Limits on short-range order in an alloy on the honeycomb lattice

The infinite honeycomb lattice consists of the integer points (x, y) with x − y not divisible by 3, with metric R² = x² + xy + y². A fraction θ of the sites hold solute atoms (n = 1), and the rest host atoms (n = 0). Each symmetry class of pairs has a mean P = ⟨nᵢnⱼ⟩ and a Warren–Cowley parameter α = (P − θ²)/(θ − θ²).

class | R² | example | pairs per site
1 | 1 | (1,0) to (0,1) | 3/2
2 | 3 | (2,0) to (0,1) | 3
3 | 4 | (−1,0) to (1,0) | 3/2
4 | 7 | (−2,0) to (0,1) | 3

Bound α₄ from both sides, over all arrangements with (θ, α₁, α₂, α₃) = (1/5, 0.4, 0.25, −0.2), (1/4, −0.3, −0.3, 0.5), (1/6, 0.05, −0.15, 0.05), (2/5, −0.6, 0.15, 0.1) or (1/5, 0.35, 0.05, −0.1).

An inequality that holds in every state of a small cluster can be averaged over all the cluster's symmetry images. That makes it a linear constraint on the moments (θ, P₁, P₂, P₃, P₄) in any configuration, periodic or not. Below, a, b, c, … are the values on a cluster's sites, in order, and brackets give the classes of their pairs. Coexisting domains of periodic structures attain any weighted mean of their moments.

For (1/5, 0.4, 0.25, −0.2), P = (1 + 4α)/25.
Trivially P₁ ≥ 0, so α₁ ≥ −1/4. Let I be the pure host, with moments (0, 0, 0, 0, 0). Let II be solute atoms only at (2,−8), (2,−5), (5,−5), (3,−4), (−1,−3), (4,−3), (0,−2), (6,−2), (−2,−1), (1,−1), (−8,0), (−4,0), (−1,0), (2,0), (7,0), (10,0), (−3,1), (0,1), (8,1), (11,1), (−5,2), (−2,2), (4,2), (−4,3), (1,3), (5,3), (−1,4), (3,4), (−3,5), (0,5), (4,5), (−2,6), (2,6), (1,8), (0,10), (1,11), with periods (7,7), (−7,14) (98-site 7×7 cell), with moments (18/49, 0, 25/98, 0, 5/49). The mixture (41/90) I + (49/90) II attains it.
On the pair a (1,0), b (0,1) [in class 1], L₁ = ⟨a(1−b)⟩ = θ − P₁ ≥ 0.
P₁ = θ − L₁ ≤ 1/5, so α₁ ≤ 1. Let III be the pure solute, with moments (1, 1, 1, 1, 1). The mixture (4/5) I + (1/5) III attains it.

Now fix α₁ = 0.4, so that P₁ = 13/125.
On the centred triangle a (1,−1), b (1,0), c (2,0), d (0,1) [ab, bc, bd in class 1; ac, ad, cd in 2], the integer N = a−b+c+d has ⟨N⟩ = 2θ and ⟨N²⟩ = 4θ − 6P₁ + 6P₂, so N(N−1) ≥ 0 gives L₂ = θ − 3P₁ + 3P₂ ≥ 0.
P₂ = (3P₁ + L₂ − θ)/3 ≥ 14/375, so α₂ ≥ −1/60. Let IV be solute atoms only at (1,0), (4,0), (5,0), (0,1), (0,4), (0,5), with periods (4,4), (−4,8) (32-site 4×4 cell), with moments (3/16, 1/16, 0, 0, 0). Let V be solute atoms only where x − y ≡ 1, 2 mod 6 (4-site cell), with moments (1/2, 1/3, 1/6, 0, 1/3). The mixture (23/75) I + (176/375) IV + (28/125) V attains it.
On (2,0), (0,1) [in class 2], L₃ = ⟨b(1−a)⟩ = θ − P₂ ≥ 0.
P₂ = θ − L₃ ≤ 1/5, so α₂ ≤ 1. Let VI be solute atoms only where x − y ≡ 1 mod 3 (2-site cell), with moments (1/2, 0, 1/2, 0, 0). The mixture (88/125) I + (24/125) VI + (13/125) III attains it.

Now fix α₂ = 0.25, so that P₁ = 13/125 and P₂ = 2/25.
Trivially P₃ ≥ 0, so α₃ ≥ −1/4. Let VII be solute atoms only at (0,1), with periods (3,0), (0,3) (6-site √3×√3 cell), with moments (1/6, 0, 0, 0, 0). The mixture (1738/3125) I + (69/3125) VII + (343/3125) II + (39/125) V attains it.
On a (1,0), b (2,0), c (0,1), d (2,1), e (0,2) [ab, ac, bd, ce in 1; ad, ae, bc, de in 2; be, cd in 3], N = a−b−c+d+e has ⟨N⟩ = θ and ⟨N²⟩ = 5θ − 8P₁ + 8P₂ − 4P₃, so N(N−1) ≥ 0 gives L₄ = θ − 2P₁ + 2P₂ − P₃ ≥ 0.
P₃ = θ − 2P₁ + 2P₂ − L₄ ≤ 19/125, so α₃ ≤ 7/10. Let VIII be solute atoms only where y ≡ 0 mod 3 (6-site √3×√3 cell), with moments (1/3, 1/9, 0, 1/9, 1/9). Let IX be solute atoms only where x + y ≡ 0 mod 2 (4-site cell), with moments (1/2, 1/6, 1/6, 1/2, 1/6). The mixture (73/125) I + (27/125) VIII + (18/125) IX + (7/125) III attains it.

Now fix α₃ = −0.2, so that P₁ = 13/125, P₂ = 2/25 and P₃ = 1/125.
On a (1,−1), b (1,0), c (2,0), d (−1,1), e (0,1), f (0,2) [ab, bc, be, de, ef in 1; ac, ae, bd, bf, ce, df in 2; ad, cf in 3; af, cd in 4], N = a−b+c+d−e+f has ⟨N⟩ = 2θ and ⟨N²⟩ = 6θ − 6P₁ − 4P₂ + 4P₃ + 4P₄, so N(N−1) ≥ 0 gives L₅ = 2θ − 3P₁ − 2P₂ + 2P₃ + 2P₄ ≥ 0.
P₄ = (3P₁ + 2P₂ + L₅ − 2θ − 2P₃)/2 ≥ 7/250, so α₄ ≥ −3/40. Let X be solute atoms only where 4x − y ≡ 1, 2, 5, 17 mod 21 (14-site √7×√7 cell), with moments (2/7, 1/7, 1/14, 0, 0). Let XI be solute atoms only where x − y ≡ 1, 2 mod 9 (6-site cell), with moments (1/3, 2/9, 1/9, 0, 1/9). Let XII be solute atoms only at (0,−1), (1,−1), (−1,0), (1,0), (−1,1), (0,1), with periods (3,3), (−3,6) (18-site 3×3 cell), with moments (1/3, 2/9, 1/9, 1/9, 0). The mixture (99/250) I + (28/125) X + (63/250) XI + (9/125) XII + (7/125) VI attains it.
On (−1,0), (1,0), (0,2) [bc in 2; ab in 3; ac in 4], (a+b−c)(a+b−c−1) ≥ 0 gives L₆ = θ − P₂ + P₃ − P₄ ≥ 0.
P₄ = θ − P₂ + P₃ − L₆ ≤ 16/125, so α₄ ≤ 11/20. Let XIII be solute atoms only at (1,0), (5,0), (0,1), (5,1), (0,5), (1,5), with periods (3,3), (−3,6) (18-site 3×3 cell), with moments (1/3, 1/9, 1/9, 0, 2/9). Let XIV be solute atoms only where x − y ≡ 0, 1 mod 4 (8-site cell), with moments (1/2, 1/6, 1/3, 1/6, 1/3). The mixture (69/125) I + (18/125) XIII + (2/125) VI + (6/125) XIV + (6/25) V attains it. These bounds on α₄ span 50% of a lone pair's range, −1/4 to 1.

For (1/4, −0.3, −0.3, 0.5), P = (1 + 3α)/16, so P₁ = 1/160, P₂ = 1/160 and P₃ = 5/32.
On the sites of L₅, N = a+b+c+d+e+f has ⟨N⟩ = 6θ and ⟨N²⟩ = 6θ + 10P₁ + 12P₂ + 4P₃ + 4P₄, so (N−1)(N−2) ≥ 0 gives L₇ = 1 − 6θ + 5P₁ + 6P₂ + 2P₃ + 2P₄ ≥ 0.
P₄ = (6θ + L₇ − 1 − 5P₁ − 6P₂ − 2P₃)/2 ≥ 19/320, so α₄ ≥ −1/60. Let XV be solute atoms only where 4x − y ≡ 1, 11 mod 12 (8-site cell), with moments (1/4, 0, 0, 1/6, 1/12). Let XVI be solute atoms only at (0,1), (2,1), with periods (2,2), (−2,4) (8-site 2×2 cell), with moments (1/4, 0, 0, 1/4, 0). Let XVII be solute atoms only where x − y ≡ 1 mod 6 (4-site cell), with moments (1/4, 0, 1/12, 0, 0). The mixture (9/160) VII + (51/80) XV + (7/40) XVI + (3/40) XVII + (9/160) VIII attains it.
On a (0,−1), b (1,−1), c (−1,0), d (2,0), e (−1,1), f (2,1), g (0,2), k (1,2), add these lines, whose means follow the arrows:
  b + d + e + g → 4θ
  ac + fk → 2P₁
  ae + bc + bd + dk + eg + fg → 6P₂
  −(be + dg) → −2P₃
  −(ad + bf + cg + ek) − 2(bg + de) → −8P₄
Over 2⁸ states the least sum is 0, so L₈ = 2θ + P₁ + 3P₂ − P₃ − 4P₄ ≥ 0.
P₄ = (2θ + P₁ + 3P₂ − P₃ − L₈)/4 ≤ 59/640, so α₄ ≤ 19/120. Let XVIII be solute atoms only where 4x − y ≡ 1, 8 mod 18 (12-site cell), with moments (1/6, 0, 0, 0, 1/12). Let XIX be solute atoms only where 4x − y ≡ 1, 2, 4, 11 mod 12 (8-site cell), with moments (1/2, 1/6, 1/6, 1/3, 1/3). The mixture (1/160) I + (3/32) XVIII + (69/80) XV + (3/80) XIX attains it. These bounds on α₄ span 13% of a lone pair's range, −1/3 to 1.

For (1/6, 0.05, −0.15, 0.05), P = (1 + 5α)/36, so P₁ = 5/144, P₂ = 1/144 and P₃ = 5/144.
Trivially P₄ ≥ 0, so α₄ ≥ −1/5. The mixture (1/6) I + (1/8) VII + (5/9) IV + (5/36) XVI + (1/72) VI attains it.
On a (1,−3), b (2,−2), c (3,−2), d (0,−1), e (1,−1), f (3,−1), g (−1,0), k (1,0), l (2,0), m (4,0), o (−1,1), p (0,1), r (2,1), s (0,2), t (1,2), u (−2,3), add:
  4(c + g + t) + 2(e + l + p) + b + d + f + o + r + s → 24θ
  −(bc + be + cf + de + dg + fl + go + lr + op + ps + rt + st) − 2(ek + kl + kp) → −18P₁
  3(ab + ad + bd + el + ep + fm + fr + lp + mr + os + ou + su) + 2(bf + bk + ce + cl + dk + do + eg + fk + gp + ko + kr + ks + lt + pt + rs) → 66P₂
  −(bl + dp + ef + eo + ls + pr) → −6P₃
  −2(ac + ag + cm + gu + mt + tu) − 3(bg + bp + cd + cr + dl + er + es + fp + ft + gs + lo + ot) → −48P₄
Over 2¹⁶ states the least sum is 0, so L₉ = 4θ − 3P₁ + 11P₂ − P₃ − 8P₄ ≥ 0.
P₄ = (4θ − 3P₁ + 11P₂ − P₃ − L₉)/8 ≤ 29/384, so α₄ ≤ 11/32. The mixture (5/16) I + (5/12) XVIII + (11/48) VIII + (1/36) XIX + (1/72) V only reaches 1/3. These bounds on α₄ span 45% of a lone pair's range, −1/5 to 1.

For (2/5, −0.6, 0.15, 0.1), P = (4 + 6α)/25, so P₁ = 2/125, P₂ = 49/250 and P₃ = 23/125.
On the parallelogram a (1,0), b (2,0), c (−1,1), d (0,1) [ab, ad, cd in 1; ac, bd in 2; bc in 4], N = a+b+c+d has ⟨N⟩ = 4θ and ⟨N²⟩ = 4θ + 6P₁ + 4P₂ + 2P₄, so (N−1)(N−2) ≥ 0 gives L₁₀ = 1 − 4θ + 3P₁ + 2P₂ + P₄ ≥ 0.
P₄ = 4θ + L₁₀ − 1 − 3P₁ − 2P₂ ≥ 4/25, so α₄ ≥ 0. Let XX be solute atoms only where 2x − 5y ≡ 1, 2, 5, 13, 16, 17 mod 24 (16-site cell), with moments (3/8, 0, 1/6, 1/6, 1/6). Let XXI be solute atoms only at (0,−4), (0,−1), (−4,0), (4,0), (8,0), (0,1), (2,1), (5,1), (1,3), (1,5), (0,7), (1,8), with periods (3,3), (−6,9) (30-site cell), with moments (2/5, 0, 2/9, 7/45, 7/45). Let XXII be solute atoms only where 7x − y ≡ 1, 4, 10, 14, 16, 20, 26, 29 mod 30 (20-site cell), with moments (2/5, 1/30, 1/6, 1/5, 1/6). Let XXIII be solute atoms only where 4x − y ≡ 1, 4, 7, 14 mod 15 (10-site cell), with moments (2/5, 1/15, 2/15, 1/5, 2/15). The mixture (24/125) XX + (27/50) XXI + (1/5) XXII + (1/50) XXIII + (6/125) IX attains it.
On a (3,−2), b (0,−1), c (1,−1), d (3,−1), e (1,0), f (2,0), g (4,0), k (−1,1), l (0,1), m (2,1), o (3,1), p (−2,2), r (0,2), s (1,2), t (−1,3), u (1,3), v (2,3), w (−1,4), add:
  2(a + b + g + p + v + w) + c + d + e + f + k + l + m + o + r + s + t + u → 24θ
  2(ad + bc + ce + df + ef + el + fm + go + kl + kp + lr + mo + ms + rs + rt + su + tw + uv) → 36P₁
  −(em + er + fl + fs + ls + mr) − 2(ac + bk + dg + ov + pt + uw) → −18P₂
  −(ae + bl + cd + ck + do + fg + kt + mv + ou + pr + sw + tu) − 2(es + fr + lm) → −18P₃
  −(ab + ag + am + bf + bp + cr + dl + eo + ep + fu + gs + gv + ks + lw + mt + pw + rv + vw) → −18P₄
Over 2¹⁸ states the least sum is 0, so L₁₁ = 4θ + 6P₁ − 3P₂ − 3P₃ − 3P₄ ≥ 0.
P₄ = (4θ + 6P₁ − 3P₂ − 3P₃ − L₁₁)/3 ≤ 139/750, so α₄ ≤ 19/180. Let XXIV be solute atoms only at (0,−1), (2,0), (4,0), (−1,1), (0,1), (5,1), (1,2), (0,4), with periods (3,3), (−3,6) (18-site 3×3 cell), with moments (4/9, 2/27, 5/27, 7/27, 7/27). Let XXV be solute atoms only where x − y ≡ 1, 4, 8, 11 mod 12 (8-site cell), with moments (1/2, 1/12, 1/3, 1/4, 1/4). The mixture (64/125) XX + (3/10) XXI + (27/250) XXIV + (8/125) XXV + (2/125) IX only reaches 7/90. These bounds on α₄ span 6.3% of a lone pair's range, −2/3 to 1.

For (1/5, 0.35, 0.05, −0.1), P = (1 + 4α)/25, so P₁ = 12/125, P₂ = 6/125 and P₃ = 3/125.
Trivially P₄ ≥ 0, so α₄ ≥ −1/4. The mixture (88/375) I + (128/375) IV + (14/75) X + (27/125) XII + (8/375) VI attains it.
On a cluster of 16 sites, optimized weights (not listed), checked on all 2¹⁶ states, give L₁₂ = 67θ − 54P₁ + 155P₂ − 20P₃ − 124P₄ ≥ 0.
P₄ = (67θ − 54P₁ + 155P₂ − 20P₃ − L₁₂)/124 ≤ 1897/15500, so α₄ ≤ 1277/2480. The mixture (56/125) I + (24/125) XVIII + (9/125) VIII + (6/125) XIX + (6/25) V only reaches 1/2. These bounds on α₄ span 61% of a lone pair's range, −1/4 to 1.

The searches whose results were kept took 3 s.